BC₄²⁸⁺ as a regular pentagon: a lower bound from the local energy of a combination of Slater functions

An electron moves around these fixed nuclei, with positions (x, y, z) in bohr:
  1: charge 5 at (0.557, 0, 0)
  2: charge 6 at (0.205, 0.485, 0)
  3: charge 6 at (−0.366, 0.3, 0)
  4: charge 6 at (−0.366, −0.3, 0)
  5: charge 6 at (0.205, −0.485, 0)
E is the ground-state energy. In atomic units, without the constant repulsion between the nuclei, H = −∇²/2 + V, where V is the sum over the nuclei of −(charge)/(distance from the nucleus). Write Δ for ∇².
A variational calculation with many Gaussians gives E ≈ −53.62 (computed). The task is to prove a lower bound without a basis set.

Terms that are alike share a coefficient, and are written as sums:
  Σ is over all the nuclei
  Σ_A is over nucleus 1
  Σ_B is over nuclei 2 and 5
  Σ_C is over nuclei 3 and 4
  Σ_K is over the pairs (1, 2) and (1, 5), 0.60 apart
  Σ_L is over the pairs (2, 3) and (5, 4), 0.60 apart
  Σ_M is over the pair (3, 4), 0.60 apart
Inside a sum, a is the electron's distance from the first nucleus and b from the second. So |∇a| = 1 and Δa = 2/a, and c = ∇a·∇b is the cosine of the angle between the directions to the two nuclei. Also r² = x² + y² + z².

For a positive function P, which may have cusps but no kink across a surface, the local energy of φ = P is
  W = Hφ/φ = V − ΔP/(2P).
For any state ψ, integration by parts gives ⟨ψ|H − W|ψ⟩ = ∫|∇ψ − ψ∇φ/φ|²/2 ≥ 0, so E ≥ inf W (Barta's inequality). If P is a linear combination of fixed functions, W ≥ a given bound is one linear constraint on the coefficients for each point, so the best bound comes from linear programs, and needs no integrals. Only a few constraints are active. Adding a multiple of f to P changes W at the rate ((V − W)f − Δf/2)/P. The sum of these rates, weighted by the active constraints' Lagrange multipliers, is the rate at which the best bound starts to change, so it gives the coefficient's sign. The exception is an f that outgrows P far away, as a negative coefficient would then make P negative. Limits are for ε → 0⁺. Where W diverges, the constraint is that its leading coefficient is not negative, and the rates are those of that coefficient. The rates use the printed coefficients. Multipliers and optimized values are only computed. The multipliers add up to 1, apart from those where W diverges, and negligible ones are left out. “Proved” means that P > 0 and W ≥ the bound were verified for all configurations by interval arithmetic on boxes, with 1/r as a coordinate far away, and with each pole bounded through its coefficient. Proved bounds are rounded down, and the gaps and their percentages come from the bounds and E as printed.

Far away, W tends to −k²/2 if P falls off as exp(−kr), so the bound can only approach E if k ≤ √(−2E) ≈ 10.4. Start with equal orbitals on all the nuclei, P = Σ(exp(−9.1a)). At a nucleus, W has a pole with coefficient 9.1/P minus the charge. For one nucleus of each kind:
  nucleus 1: P ≈ 1.009, coefficient 4.019
  nucleus 2: P ≈ 1.009, coefficient 3.019
  nucleus 3: P ≈ 1.009, coefficient 3.019
No pole is negative, and E ≥ −81 is proved, which leaves a gap of 27 to the computed E. W is lowest at (0.03, 0, 0), 0.50 from nuclei 3 and 4, which is constraint (1).

Each new term comes from a scan of simple ones, with exponents and constants sized from the variational calculation. Every candidate in turn is added, with all the coefficients roughly optimized, and is set aside if that fails or makes them very large. One of the rest is picked by how close its bound comes to the computed E, with a penalty for a long formula. The other candidates shown are sampled afterwards, favouring those that gain, but leaving out any that beat it or nearly tie. Pairs of the candidates shown are tried too, though some may be skipped. A pair is kept only if it looks clearly better than those tried that include the term picked and have no tiny coefficient. The search also tries dropping a term that it added earlier. These tries are reported only when they are adopted.

Round 1. About 110 candidates are tried for a term βf, including these:
  f = Σ_K((b² − a²) exp(−15b)), Δf = Σ_K((30a²/b − 90b − 225a² + 60ac + 225b²) exp(−15b)).
  f = Σ_M(exp(−4.55a − 4.55b)/(a + b)), Δf = Σ_M((−9.1/(a(a + b)) − 9.1/(b(a + b)) + 41.405(1 + c)/(a + b) − 2/(a(a + b)²) − 2/(b(a + b)²) + 18.2(1 + c)/(a + b)² + 4(1 + c)/(a + b)³) exp(−4.55a − 4.55b)).
  f = Σ_L(ab exp(−4.55a − 4.55b)), Δf = Σ_L((2a/b + 2b/a − 9.1a(2 + c) − 9.1b(2 + c) + 2c + 41.405ab(1 + c)) exp(−4.55a − 4.55b)). It outgrows P far away, so β ≥ 0.
  f = y² exp(−9.1√(0.2 + r²))/(0.2 + r²), Δf = (2/(0.2 + r²) − 63.7y²/((0.2 + r²)√(0.2 + r²)) − 14y²/(0.2 + r²)² + 82.81r²y²/(0.2 + r²)² + 45.5r²y²/((0.2 + r²)²√(0.2 + r²)) + 8r²y²/(0.2 + r²)³) exp(−9.1√(0.2 + r²)).
  f = x² exp(−9.1√(0.2 + r²))/(0.2 + r²), Δf = (2/(0.2 + r²) − 63.7x²/((0.2 + r²)√(0.2 + r²)) − 14x²/(0.2 + r²)² + 82.81r²x²/(0.2 + r²)² + 45.5r²x²/((0.2 + r²)²√(0.2 + r²)) + 8r²x²/(0.2 + r²)³) exp(−9.1√(0.2 + r²)).
  f = Σ_C(a³ exp(−9.1a)), Δf = Σ_C((12a − 72.8a² + 82.81a³) exp(−9.1a)). It outgrows P far away, so β ≥ 0.
With all the coefficients optimized again:
  f | rate at (1) | best β | bound
  Σ_K((b² − a²) exp(−15b)) | 0.20 | no gain (meaning under about 1% of what is left to gain)
  Σ_M(exp(−4.55a − 4.55b)/(a + b)) | 1.2 | 1.7 | −79.9
  Σ_L(ab exp(−4.55a − 4.55b)) | 3.1 | 38 | −65.6
  y² exp(−9.1√(0.2 + r²))/(0.2 + r²) | −1.7 | −0.70 | −79.5
  x² exp(−9.1√(0.2 + r²))/(0.2 + r²) | −1.5 | −0.36 | −79.9
  Σ_C(a³ exp(−9.1a)) | 1.7 | 46 | −70.2
Keep Σ_L(ab exp(−4.55a − 4.55b)), so that P = Σ(exp(−9.1a)) + β Σ_L(ab exp(−4.55a − 4.55b)).
With β = 38, E ≥ −65.7 is proved, which leaves a gap of 12.
At the optimum, the active constraints are:
  (1) (0.34, 0.13, 0), 0.25 from nucleus 1: multiplier 0.82
  (2) (−0.26, 0.3, 0), 0.11 from nucleus 3: multiplier 0.18

Round 2. About 100 candidates are tried for a term γf, including these:
  f = Σ_K(exp(−9.1a − 4.55b)), Δf = Σ_K((−18.2/a − 9.1/b + 20.7025(5 + 4c)) exp(−9.1a − 4.55b)).
  f = Σ_L(ab exp(−7.5a − 7.5b)), Δf = Σ_L((2a/b + 2b/a − 15a(2 + c) − 15b(2 + c) + 2c + 112.5ab(1 + c)) exp(−7.5a − 7.5b)).
  f = Σ_K(b exp(−9.1a)), Δf = Σ_K((2/b − 18.2b/a + 82.81b − 18.2c) exp(−9.1a)).
  f = Σ_B(exp(−9.1a)/(0.3 + a)), Δf = Σ_B((−18.2/(a(0.3 + a)) + 82.81/(0.3 + a) − 2/(a(0.3 + a)²) + 18.2/(0.3 + a)² + 2/(0.3 + a)³) exp(−9.1a)).
  f = Σ_K((a − b) exp(−9.1a)), Δf = Σ_K((2/a − 18.2(a − b)/a − 2/b + 18.2(c − 1) + 82.81(a − b)) exp(−9.1a)).
  f = x² exp(−9.1√(0.2 + r²))/(0.2 + r²).
  f = Σ_M(exp(−7.5a − 7.5b)), Δf = Σ_M((−15/a − 15/b + 112.5(1 + c)) exp(−7.5a − 7.5b)).
With all the coefficients optimized again:
  f | rates at (1), (2) | weighted sum | best γ | bound
  Σ_K(exp(−9.1a − 4.55b)) | 2.2, −0.0070 | 1.8 | 2.2 | −65.1
  Σ_L(ab exp(−7.5a − 7.5b)) | −0.0066, −0.014 | −0.0079 | −41 | −65.4
  Σ_K(b exp(−9.1a)) | −3.9, −0.046 | −3.2 | −0.36 | −64.3
  Σ_B(exp(−9.1a)/(0.3 + a)) | −5.3, −1.4 | −4.6 | −0.039 | −65.4
  Σ_K((a − b) exp(−9.1a)) | 8.2, −0.0088 | 6.7 | 0.21 | −64.3
  x² exp(−9.1√(0.2 + r²))/(0.2 + r²) | 0.28, −0.011 | 0.23 | 14 | −63.9
  Σ_M(exp(−7.5a − 7.5b)) | −0.0027, −0.070 | −0.015 | no gain
Keep x² exp(−9.1√(0.2 + r²))/(0.2 + r²), so that P = Σ(exp(−9.1a)) + β Σ_L(ab exp(−4.55a − 4.55b)) + γx² exp(−9.1√(0.2 + r²))/(0.2 + r²).
With γ = 14 and β = 30, E ≥ −64 is proved, which leaves a gap of 10.
At the optimum, the active constraints are:
  (1) (0.4, 0.23, 0), 0.28 from nucleus 1: multiplier 0.51
  (2) (−0.24, 0.29, 0), 0.13 from nucleus 3: multiplier 0.36
  (3) (0.01, 0, 0), 0.48 from nuclei 3 and 4: multiplier 0.13

Round 3. So far k = 9.1. Try other values in P = Σ(exp(−ka)) + β Σ_L(ab exp(−0.5ka − 0.5kb)) + γx² exp(−k√(0.2 + r²))/(0.2 + r²), optimizing the coefficients for each:
  k = 7.4: −61.8
  k = 8.2: −62.4
  k = 9: −63.7
  k = 9.1: −63.9
  k = 9.7: −65.4
  k = 10: −66.4
Keep k = 7.4, so that P = Σ(exp(−7.4a)) + β Σ_L(ab exp(−3.7a − 3.7b)) + γx² exp(−7.4√(0.2 + r²))/(0.2 + r²).
With γ = 2 and β = 9, E ≥ −61.9 is proved, which leaves a gap of 8.3.
At the optimum, the active constraints are:
  (1) (−0.185, 0.248, 0), 0.19 from nucleus 3: multiplier 0.94
  (2) (0, 0, 0), 0.47 from nuclei 3 and 4: multiplier 0.06

Round 4. About 100 candidates are tried for a term δf, including these:
  f = Σ_L((a + b) exp(−3.7a − 3.7b)), Δf = Σ_L((2/a − 7.4(a + b)/a + 2/b − 7.4(a + b)/b − 14.8(1 + c) + 27.38(1 + c)(a + b)) exp(−3.7a − 3.7b)).
  f = Σ_A(a² exp(−7.4a)), Δf = Σ_A((6 − 44.4a + 54.76a²) exp(−7.4a)).
  f = Σ_L(a exp(−7.4b)), Δf = Σ_L((2/a − 14.8a/b + 54.76a − 14.8c) exp(−7.4b)).
  f = Σ_L(exp(−3.7a − 3.7b)/(a + b)), Δf = Σ_L((−7.4/(a(a + b)) − 7.4/(b(a + b)) + 27.38(1 + c)/(a + b) − 2/(a(a + b)²) − 2/(b(a + b)²) + 14.8(1 + c)/(a + b)² + 4(1 + c)/(a + b)³) exp(−3.7a − 3.7b)).
With all the coefficients optimized again:
  f | rates at (1), (2) | weighted sum | best δ | bound
  Σ_L((a + b) exp(−3.7a − 3.7b)) | 0.98, 1.6 | 1.0 | 2.4 | −61.0
  Σ_A(a² exp(−7.4a)) | −0.052, 0.16 | −0.039 | no gain
  Σ_L(a exp(−7.4b)) | −3.6, −0.94 | −3.4 | −0.37 | −61.3
  Σ_L(exp(−3.7a − 3.7b)/(a + b)) | 7.8, −1.3 | 7.3 | 0.21 | −61.4
Keep Σ_L((a + b) exp(−3.7a − 3.7b)), so that P = Σ(exp(−7.4a)) + β Σ_L(ab exp(−3.7a − 3.7b)) + γx² exp(−7.4√(0.2 + r²))/(0.2 + r²) + δ Σ_L((a + b) exp(−3.7a − 3.7b)).
With δ = 2, γ = 3 and β = 6.5, E ≥ −61.2 is proved, which leaves a gap of 7.6.
At the optimum, the active constraints are:
  (1) (0.33, 0.19, 0), 0.30 from nucleus 1: multiplier 0.48
  (2) (−0.28, 0.26, 0), 0.095 from nucleus 3: multiplier 0.27
  (3) (0.01, 0, 0), 0.48 from nuclei 3 and 4: multiplier 0.25

Round 5. About 100 candidates are tried for a term ηf, including these:
  f = Σ_A(a² exp(−7.4a)).
  f = exp(−7.4√(0.2 + r²)), Δf = (54.76r²/(0.2 + r²) + 7.4r²/((0.2 + r²)√(0.2 + r²)) − 22.2/√(0.2 + r²)) exp(−7.4√(0.2 + r²)).
  f = Σ_B(exp(−7.4a)/(1 + a)), Δf = Σ_B((−14.8/(a(1 + a)) + 54.76/(1 + a) − 2/(a(1 + a)²) + 14.8/(1 + a)² + 2/(1 + a)³) exp(−7.4a)).
  f = Σ_K(exp(−5.92a − 1.48b)), Δf = Σ_K((−11.84/a − 2.96/b + 2.1904(17 + 8c)) exp(−5.92a − 1.48b)).
  f = Σ_M((a − b) exp(−7.4a) + (b − a) exp(−7.4b)), Δf = Σ_M((2/a − 14.8(a − b)/a − 2/b + 14.8(c − 1) + 54.76(a − b)) exp(−7.4a) + (−2/a + 2/b − 14.8(b − a)/b + 14.8(c − 1) + 54.76(b − a)) exp(−7.4b)).
With all the coefficients optimized again:
  f | rates at (1), (2), (3) | weighted sum | best η | bound
  Σ_A(a² exp(−7.4a)) | 0.42, −0.068, 0.13 | 0.22 | 5.1 | −60.9
  exp(−7.4√(0.2 + r²)) | 0.22, −0.56, 3.6 | 0.85 | 2.3 | −59.8
  Σ_B(exp(−7.4a)/(1 + a)) | −1.7, −0.99, −1.2 | −1.4 | −0.11 | −60.9
  Σ_K(exp(−5.92a − 1.48b)) | 4.8, −0.29, −0.51 | 2.1 | no gain
  Σ_M((a − b) exp(−7.4a) + (b − a) exp(−7.4b)) | 0.067, −4.2, 1.1 | −0.83 | no gain
Keep exp(−7.4√(0.2 + r²)), so that P = Σ(exp(−7.4a)) + β Σ_L(ab exp(−3.7a − 3.7b)) + γx² exp(−7.4√(0.2 + r²))/(0.2 + r²) + δ Σ_L((a + b) exp(−3.7a − 3.7b)) + η exp(−7.4√(0.2 + r²)).
With η = 2.3, δ = 2.8, γ = 10 and β = 0, E ≥ −59.8 is proved, which leaves a gap of 6.2.

So far, P = Σ(exp(−7.4a)) + 10x² exp(−7.4√(0.2 + r²))/(0.2 + r²) + 2.8 Σ_L((a + b) exp(−3.7a − 3.7b)) + 2.3 exp(−7.4√(0.2 + r²))
gives E ≥ −59.8. The gap is 12% of the binding energy, −E.

The search went further. Those steps are left out, as each gained little or was not proved, but they did lead to a better bound. The best one proved is E ≥ −59.4, which leaves a gap of 5.8, and comes from
  P = Σ(exp(−7.4a)) + 12x² exp(−7.4√(0.2 + r²))/(0.2 + r²) + 6 exp(−7.4√(0.2 + r²)) + 13y² exp(−7.4√(0.2 + r²))/(0.2 + r²).